Certified correlations of a spin-(½, 3/2, ½) Heisenberg strip with three sites, two triangles and two pentagons per cell

Each cell n ∈ ℤ has spins aₙ, bₙ and cₙ of lengths ½, 3/2 and ½ (ħ = 1), and

H = Σₙ [1.5 (aₙ·bₙ + cₙ·bₙ₊₁) + aₙ·cₙ + aₙ·bₙ₊₁ + bₙ·cₙ + cₙ·aₙ₊₂].

Bound the mean of O = aₙ·bₙ₊₁, averaged over n, in every ground state, and then other correlations.

Bounds, including those on probabilities, are rounded outwards (lower ones down, upper ones up). Widths and probabilities come from the printed bounds.

The spectrum of O runs from −1.25 to 0.75. A matrix-product state of bond dimension χ = 48 has energy at most U = −4.5265 per cell. A ground state of H is a trial state for H + tΣₙO, so if that operator's energy is at least L(t), then t⟨O⟩ ≥ L(t) − U.

For t = 2, that operator is the sum of the translates of

K = 1.1 a₂·b₂ + 0.4 a₃·b₃ + 0.5 c₁·b₂ + c₂·b₃ + a₂·c₂ + 3 a₂·b₃ + b₂·c₂ + c₁·a₃.

The lowest sectors of K begin at −5.712 for total spin 0, −6.920 for 1 and −6.919 for 2. So ⟨O⟩ ≥ (−6.920 + 4.5265)/2 ≥ −1.197.

For t = −0.5, take

K = 0.95 a₂·b₂ + 0.55 a₃·b₃ + 0.35 c₁·b₂ + 1.15 c₂·b₃ + a₂·c₂ + 0.5 a₂·b₃ + b₂·c₂ + c₁·a₃.

The lowest sectors of K begin at −3.499 for total spin 0, −4.286 for 1 and −4.256 for 2. So ⟨O⟩ ≤ (−4.286 + 4.5265)/(−0.5) ≤ −0.481.

Averaged over translations, any state's density matrix on the consecutive sites c₁, a₂, b₂, c₂, a₃, b₃, c₃, a₄, b₄ (written c₁…b₄) has equal marginals on its first and last six spins. Minimizing the energy over all such matrices, at round values of t picked with hindsight from the optimization below, gives:

t | L(t) | ⟨O⟩
−1 | −4.007 | ≤ −0.519
−0.5 | −4.207 | ≤ −0.639
−0.2 | −4.4045 | ≤ −0.610
0.2 | −4.7353 | ≥ −1.044
0.5 | −5.018 | ≥ −0.983
1 | −5.531 | ≥ −1.005

With t optimized for each side, and shown rounded, the interval closes as follows. Each row rests on separate certificates, which are not printed. Widths are fractions of the operator's spectral range.

best cluster tried of each length, by L(0) | L(0) | best t (lower, upper) | ⟨O⟩ | width | time
c₁…b₃ | −4.692 | 2.1, −0.719 | −1.196 to −0.521 | 34% | 0.2 s
b₁…b₃ | −4.613 | 0.90, −0.62 | −1.094 to −0.565 | 26% | 0.4 s
b₁…c₃ | −4.583 | 0.65, −0.463 | −1.040 to −0.610 | 22% | 1 s
c₁…b₄ | −4.562 | 0.515, −0.3691 | −0.983 to −0.650 | 17% | 5 s

Without any U, c₁…b₄ allows −1.25 to 0.75; with U = −3.24999 (χ = 1), −1.25 to 0.432; with U = −4.166 (χ = 2), −1.210 to −0.161; with U = −4.483 (χ = 4), −1.047 to −0.553; with U = −4.5191 (χ = 8), −0.997 to −0.630.

The same method bounds other means. The last two columns, from the density matrix that gives L(0) and from the trial state, are uncertified.

operator | spectral range | proved on c₁…b₄ | width | at L(0) | trial state
aₙ·bₙ | 2 | −1.167 to −0.931 | 12% | −1.067 | −1.087
aₙ·cₙ | 1 | 0.203 to 0.25 | 4.7% | 0.236 | 0.231
aₙ·bₙ₊₁ | 2 | −0.983 to −0.650 | 17% | −0.830 | −0.794
cₙ·aₙ₊₂ | 1 | −0.049 to 0.160 | 21% | 0.063 | 0.091
cₙ·aₙ₊₁ | 1 | 0.145 to 0.235 | 9.0% | 0.200 | 0.210
bₙ·aₙ₊₁ | 2 | −0.614 to −0.189 | 21% | −0.414 | −0.425
aₙ·aₙ₊₁ | 1 | 0.126 to 0.210 | 8.4% | 0.174 | 0.171
bₙ·bₙ₊₁ | 6 | 1.481 to 2.020 | 9.0% | 1.803 | 1.751
bₙ·cₙ₊₁ | 2 | −0.640 to −0.198 | 22% | −0.448 | −0.422

These averages over n have consequences. The spins aₙ and bₙ are entangled for at least some n, as −0.931 < −0.75, the limit for separable states. The term aₙ·cₙ has a positive mean energy, at least 0.203. The spins aₙ and bₙ₊₁ add up to 1 with mean probability 70.0 to 86.7%. The sign of ⟨cₙ·aₙ₊₂⟩ stays open.